The ground-state spin of Mn₉ as a centred wheel with 8 spokes

Sites 1, 4, 6, 9 are Mn²⁺ (s = 5/2); sites 2, 3, 5, 7, 8 are Mn³⁺ (s = 2). H = Σ J Sᵢ·Sⱼ over 16 bonds (model values, cm⁻¹):
J = 10 on 1–2, 1–8, 2–9, 3–4, 3–9, 5–9, 6–7, 7–9, 8–9
J = 6 on 2–3, 4–9, 6–9, 7–8
J = 2 on 1–9, 4–5, 5–6
Without diagonalizing, which total spin from 0 to 20 has the least energy E(S)? M is the total Sᶻ.

Bounds, including those in the coupled state's steps, are rounded outwards (lower ones down, upper ones up). Differences and the percentage come from the printed bounds.

Lieb–Mattis fails on the loop 1–2–9–1, with its 3 antiferromagnetic bonds. A best collinear state turns 2, 4, 5, 6, 8 down and frustrates 1–9, 3–9, 4–5, 5–6, 7–9, for an energy −605.5 + 2×132.5 = −340.5 and |M| = 2.

S(A) sums the spins on the sites A, and a ⊗ b → c gives the sizes of two spins and of their sum. In a coupled state Sᵢ acts as gᵢS(A) (projection theorem), with g = 1 at first. Joining A to B adds the energy K times the product S(A)·S(B), where K = Σ J gᵢgⱼ over the bonds between them:
  Align S(2,8) to 4: g = 1/2.
  S₆ with S₇, 5/2 ⊗ 2 → 1/2: product (0.75 − 8.75 − 6)/2 = −7, K = 10, energy −70; g scales by (8.75 − 7)/0.75 = 7/3 and −4/3.
  S₃ with S₄, 2 ⊗ 5/2 → 1/2: product (0.75 − 6 − 8.75)/2 = −7, K = 10, energy −70; g scales by (6 − 7)/0.75 = −4/3 and 7/3.
  S(2,8) with S(3,4), 4 ⊗ 1/2 → 9/2: product (24.75 − 20 − 0.75)/2 = 2, K = 6×(−4/3)×(1/2) = −4, energy −8; g scales by (20 + 2)/24.75 = 8/9 and 1/9.
  S(2,3,4,8) with S(6,7), 9/2 ⊗ 1/2 → 5: product (30 − 24.75 − 0.75)/2 = 2.25, K = 6×(−4/3)×(4/9) = −32/9, energy −8; g scales by (24.75 + 2.25)/30 = 9/10 and 1/10.
  S₁ with S(2,3,4,6,7,8), 5/2 ⊗ 5 → 5/2: product (8.75 − 8.75 − 30)/2 = −15, K = 2×10×(2/5) = 8, energy −120; g scales by (8.75 − 15)/8.75 = −5/7 and 12/7.
  S(1,2,3,4,6,7,8) with S₅, 5/2 ⊗ 2 → 9/2: product (24.75 − 8.75 − 6)/2 = 5, K = 2×2×(2/5) = 1.6, energy 8; g scales by (8.75 + 5)/24.75 = 5/9 and 4/9.
  S(1…8) with S₉, 9/2 ⊗ 5/2 → 2: product (6 − 24.75 − 8.75)/2 = −13.75, K = 2×(−25/63) + 2×10×(8/21) + 2×10×(−8/63) + 2×6×(2/9) + 10×(4/9) = 718/63, energy < −156.70.
So min E ≤ −2×70 − 2×8 − 120 + 8 − 156.70 = −424.70, with S = 2. A matrix-product state certifies E(2) ≤ −442.33. Any sector with a lower bound above that is out.

Split H − 33M into solvable pieces, whose minima add up to a lower bound. M′ is a piece's own M:
  1.4 S₁·S₂ − 3.5M′ is least at 5/2 ⊗ 2 → 3/2: 1.4×(−5.5) − 3.5×(3/2) = −12.95; likewise S₁·S₈
  6 S₃·S₄ − 21M′ is least at 2 ⊗ 5/2 → 5/2: 6×(−3) − 21×(5/2) = −70.5; likewise S₆·S₇
  3 S₅·S₉ is least at 2 ⊗ 5/2 → 1/2: 3×(−7) = −21
  7.6 S₁·S(2,8) − 25M′ is least at 5/2 ⊗ 4 → 5/2: 7.6×(−10) − 25×(5/2) = −138.5
  3 S₉·S(2,5,8) is least at 5/2 ⊗ 6 → 7/2: 3×(−17.5) = −52.5
  0.5 S(1,2,9)² − 0.5M′ is least at spin 0: 0.5×0 − 0.5×0 = 0; likewise S(1,8,9)²
  3 S(2,3,9)² − 4M′ is least at spin 1/2: 3×0.75 − 4×(1/2) = 0.25; likewise S(7,8,9)²
  2 S(3,4,9)² − 8M′ is least at spin 1: 2×2 − 8×1 = −4; likewise S(6,7,9)²
  S(4,5,9)² − 4M′ is least at spin 1: 2 − 4×1 = −2; likewise S(5,6,9)²
Bonds in several pieces get their full J: 7.6 + 1.4 + 1 = 10 on 1–2; 2×1 = 2 on 1–9; 6 + 3 + 1 = 10 on 2–9; 6 + 4 = 10 on 3–4, 3–9; 4 + 2 = 6 on 4–9; 2×3 + 2×2 = 10 on 5–9 (and bonds equivalent by symmetry). The pieces' fields total 25 + 2×3.5 + 2×0.5 = 33 on 1; 25 + 4 + 3.5 + 0.5 = 33 on 2, 8; 21 + 8 + 4 = 33 on 3, 4, 6, 7; 2×4 = 8 on 5; 2×8 + 4×4 + 2×0.5 = 33 on 9. The field missing on single spins costs at most 25×2 = 50. Subtract the squares' s(s+1) terms, 289. The sum is −2×12.95 − 2×70.5 − 21 − 138.5 − 52.5 + 2×0.25 − 2×4 − 2×2 − 50 − 289 = −729.4, so at M = S, E(S) ≥ −729.4 + 33S. That reaches −442.33 at S ≈ 8.70, and excludes S ≥ 9.

A moment bound minimizes ⟨H⟩ requiring only ⟨O†O⟩ ≥ 0 for spin polynomials O of a given degree (at degree 3, scalars and vectors on connected sites), and that S² acts as S(S+1) in the moments used. Optimality adds two facts about a sector's lowest state: ⟨[H, Sᵢ·Sⱼ×Sₖ]⟩ = 0, and ⟨[O, [H, O]]⟩ ≥ 0 for O = Σ c Sᵢ·Sⱼ. Certified bounds on E(S) (costs are for S = 2), with a dash where one wasn't run:
S | multiplets | degree 1 (21 moments, <0.1 s) ≥ | degree 2 (372, 0.2 s) ≥ | + optimality (372, 0.4 s) ≥ | + degree 3 (2308, 8 s) ≥ | trial ≤
0 | 7221 | −501.39 | −432.99 | – | – | –
1 | 20,800 | −520.95 | −441.23 | −440.58 | −437.74 | −437.33
2 | 31,950 | −530.21 | −446.52 | −445.85 | −442.79 | −442.33
3 | 39,550 | −534.77 | −446.21 | −445.47 | −442.40 | −441.07
4 | 43,105 | −534.65 | −440.50 | – | – | –
5 | 42,774 | −529.85 | −430.11 | – | – | –
6 | 39,256 | −520.56 | −415.59 | – | – | –
7 | 33,585 | −507.06 | −397.31 | – | – | –
8 | 26,890 | −489.61 | −375.35 | – | – | –
The spins not listed are already excluded.

Degree 1 removes none; degree 2 removes S = 0, 1 and 4 to 8; optimality removes none; degree 3 removes none. E(2) is enclosed to 0.46 cm⁻¹ (0.10% of 442.33). The bounds don't decide between S = 2 and 3. The trial energy for S = 3 is 1.26 cm⁻¹ above that for 2, and E(3) is enclosed to 1.33.

Uncertified mean ⟨Sᶻᵢ⟩ at M = S = 2 in the last relaxation (trial state in brackets): −1.50 (−1.50) on {1}, 1.31 (1.32) on {2,8}, −0.25 (−0.25) on {3,7}, 0.87 (0.86) on {4,6}, 1.12 (1.14) on {5}, −1.50 (−1.51) on {9}. Over all sites they add up to M, apart from rounding.